Weighted clusters for the spin-1/2 J–Q model on the line graph of the simple cubic lattice, J = (1, 1), Q = 2

Spins 1/2 sit on the infinite line graph of the simple cubic lattice (a site on each of its bonds, with two sites joined if those bonds meet). Its 3D cell has three sites (A1 to A3), and A2(0,1,0) is A2 shifted by (0,1,0) cells. Each cell's 15 bonds form two symmetry classes:
class 1, J₁ = 1: A1–A2, A1–A2(0,1,0), A1–A2(0,0,1), A1–A2(0,1,1), A1–A3, A1–A3(1,0,0), A1–A3(0,1,0), A1–A3(1,1,0), A2–A3, A2–A3(1,0,0), A2–A3(0,0,−1), A2–A3(1,0,−1) (making a connected net)
class 2, J₂ = 1: A1–A1(0,1,0), A2–A2(0,0,1), A3–A3(1,0,0) (making chains)
H = Σ J Sᵢ·Sⱼ − Q Σ R counts each bond once, with Q = 2 and ħ = 1. Each cell has a term R on the rings A1–A2(0,0,1)–A1(0,0,1)–A2(0,1,1), A1–A3(1,0,0)–A1(1,0,0)–A3(1,1,0) and A2–A3(1,0,−1)–A2(1,0,0)–A3(1,0,0). On a ring 1–2–3–4, R = Π₁₂Π₃₄ + Π₁₄Π₂₃, with the singlet projector Πᵢⱼ = 1/4 − Sᵢ·Sⱼ. Bound the ground-state energy per site, e.

Bounds are rounded outwards (lower ones down, upper ones up), and a tiny safety margin can shift even round values. Unless stated otherwise, gaps and percentages come from the printed numbers.

Let c₁, c₂ be the means of ⟨S·S⟩ over each class and r that of ⟨R⟩ over the rings. Then e = 4c₁ + c₂ − 2r. One bond has S·S = −3/4, 1/4 at total spin 0, 1, with levels −0.75, 0.25. R lies between 0 and 3/2. Term by term, e ≥ −5 × 0.75 − 3 = −6.7500.

Any state bounds e from above. These repeat a unit along the given cell vectors, perhaps with commuting or disjoint gates on top, so that interval arithmetic can evaluate them on the infinite lattice.
optimized unit | repeated by | e ≤
six unentangled spins | (1,0,0) (0,1,0) (0,0,2) | −0.9166
one 12-site cluster | (1,0,1) (1,0,−1) (0,2,0) | −1.2527
one 16-site and one 8-site cluster joined by six 4-site gates | (2,0,0) (0,2,0) (0,0,2) | −1.4014

For Anderson's cluster bound, spread one cell's total couplings, 12 for c₁, 3 for c₂ and −6 for r, over the matching terms in a cluster, to make an operator W. Averaged over its symmetry copies, ⟨W⟩ = 3e in the ground state, so e ≥ λ/3 for its lowest eigenvalue λ. The weights can be tuned, and other terms added with weights that cancel over equivalent places, since neither changes that average. These are five of 38 clusters tried with tuned weights, each the best trade-off of bound and simplicity in its size range, except III, picked as a weaker contrast:
I, a tetrahedron with four of its 22 neighbours: A1, A2, A3, A1(0,−1,0), A2(0,0,1), A3(1,0,0), A2(−1,0,0), A3(0,0,−1)
II, a triangle with seven of its 18 neighbours: A1, A2, A1(0,−1,0), A2(0,0,1), A3, A3(1,0,0), A1(0,0,−1), A1(0,−1,−1), A2(0,1,0), A2(0,−1,0)
III, a class-1 square with eight of its 16 neighbours: A1, A2, A1(0,0,−1), A2(0,1,0), A3, A3(1,0,0), A3(0,1,0), A3(0,0,−1), A3(1,1,0), A3(1,0,−1), A3(0,1,−1), A3(1,1,−1)
IV, A1 with eight of its ten neighbours and four further sites: A1, A2, A3, A2(0,1,0), A2(0,0,1), A3(1,0,0), A3(0,1,0), A2(0,1,1), A3(1,1,0), A1(1,0,0), A1(−1,0,0), A1(0,0,1), A1(0,0,−1)
V, A1 with its ten neighbours and four further sites: A1, A1(0,1,0), A1(0,−1,0), A2, A3, A2(0,1,0), A2(0,0,1), A3(1,0,0), A3(0,1,0), A2(0,1,1), A3(1,1,0), A1(1,0,0), A1(−1,0,0), A1(0,0,1), A1(0,0,−1)

The table has certified lower bounds on e, with the number of free weights in brackets. The gap is from a row's best bound to the best trial state's energy, relative to 1.1514, that state's depth below the infinite-temperature energy −0.25.
cluster | sites | bonds by class | equal weights | tuned weights | added pair terms | added four-site terms | gap | seconds
I | 8 | 15+3 | −3.9843 | −2.2863 (7) | none free | −2.1995 (21) | 69% | 0.3
II | 10 | 18+4 | −3.2232 | −2.1157 (10) | −2.1038 (15) | −1.9798 (104) | 50% | 2
III | 12 | 20+4 | −4.1501 | −2.5706 (1) | −2.5285 (2) | −2.5036 (5) | 96% | 0.8
IV | 13 | 24+4 | −2.6941 | −1.8394 (2) | −1.8200 (4) | −1.8067 (14) | 35% | 2
V | 15 | 32+6 | −2.6388 | −1.7721 (4) | −1.7483 (8) | not run | 30% | 7
On V, tuned weights close 70% of the gap from −2.6388 and added pair terms 1.9%. The 10 sites of II beat the 12 of III by 0.5238.

Number the sites of V from 1 to 15. Each row's terms share its weight evenly.
for | terms | equal weight | mean in a ground state of that W | tuned weight
c₁ | 1–4, 1–5, 1–6, 1–7, 1–8, 1–9, 1–10, 1–11 | 3 | −0.239 | 11.9
c₁ | 2–6, 2–9, 2–10, 2–11, 3–4, 3–5, 3–7, 3–8 | 3 | −0.263 | 1.9
c₁ | 4–5, 4–8, 5–7, 6–9, 6–11, 7–8, 9–10, 10–11 | 3 | 0.083 | 4.2
c₁ | 4–15, 5–13, 6–15, 7–14, 8–12, 9–13, 10–14, 11–12 | 3 | −0.492 | −6
c₂ | 1–2, 1–3 | 1 | 0.243 | 1.3
c₂ | 4–7, 5–8, 6–10, 9–11 | 2 | 0.071 | 1.7
r | 1–7–14–10, 1–8–12–11, 13–5–1–9, 15–4–1–6 | −6 | 0.928 | −6
Equal weights let c₁ be −0.492 on 4–15 but 0.083 on the equivalent 4–5. Tuning gives these two terms the weights −0.75 and 0.53, and both means become −0.172 in a mixture of the tuned W's lowest states. For total Sᶻ = 1/2, 3/2, 5/2, 7/2, 9/2, W's lowest levels are −5.3180, −5.3180, −5.2847, −5.2058, −4.9402, and no other sector goes below the least of them. With these rounded weights, interval Cholesky factorization proves W ≥ −5.3181, so e ≥ −1.7727. The table's −1.7721 comes from a separate certificate, with the weights tuned to seven decimals.

That optimum still tells apart operators that the lattice makes equivalent. Added terms equalize the sets (a), (b) and (c) in turn, each the best of up to four tried, using three of the four further free weights.
set | added terms | mean just before its turn | weight
(a) | S·S on 1–12, 1–13, 1–14, 1–15 | 0.033 | −1.18
(a) | S·S on 4–6, 5–9, 7–10, 8–11 | 0.168 | 1.18
(b) | S·S on 4–9, 4–11, 5–6, 5–10, 6–8, 7–9, 7–11, 8–10 | 0.025 | 0.7
(b) | S·S on 4–12, 4–13, 5–14, 5–15, 6–12, 6–13, 7–12, 7–13, 8–14, 8–15, 9–14, 9–15, 10–12, 10–13, 11–14, 11–15 | −0.067 | −0.7
(c) | S·S on 2–12, 2–13, 2–14, 2–15, 3–12, 3–13, 3–14, 3–15 | 0.005 | −0.14
(c) | S·S on 4–10, 5–11, 6–7, 8–9 | 0.068 | 0.14
The seven earlier weights are now 12.77, 2.06, 3.63, −6.46, 1.57, 1.43, −6. With this rounding, W ≥ −5.2566, so e ≥ −1.7522, a gain of 0.0205. With unrounded weights, the three steps bring 50%, 43% and 8% of the gain (101% in all, owing to rounding). The table's −1.7483 comes from a separate certificate, with all eight free weights tuned to seven decimals.

The best lower bound is the table's entry for V with added pair terms, whose certificate isn't printed. So −1.7483 ≤ e ≤ −1.4014, which is 0.4848 to 0.8317 below the unentangled state's −0.9166.
uncertified mean | optimum of cluster V | best trial state | difference × coefficient in e
c₁ | −0.1684 | −0.1231 | 0.1812
c₂ | 0.0953 | 0.0088 | −0.0865
r | 0.5849 | 0.4589 | 0.2520
The last column adds up to 0.3467, which differs from cluster V's gap of 0.3469 owing to rounding.

Retuning cluster IV, without added terms, at other values of Q gives these bounds, beside its uncertified means:
Q | e ≥ | c₁ | c₂ | r
0.5 | −0.9861 | −0.13 | −0.22 | 0.51
1 | −1.2579 | −0.15 | −0.09 | 0.57
1.5 | −1.5459 | −0.16 | −0.04 | 0.58
2.5 | −2.1361 | −0.17 | 0.02 | 0.59
3 | −2.4335 | −0.17 | 0.02 | 0.60
4 | −3.0297 | −0.17 | 0.03 | 0.60
Used as a trial state at another Q, the original ground state has energy e + (−r)(Q − 2), which can't be below that row's bound. Since e ≤ −1.4014, Q = 4 gives r ≤ (−3.0297 + 1.4014)/(−2) ≤ 0.815 and Q = 0.5 gives r ≥ (−0.9861 + 1.4014)/1.5 ≥ 0.276.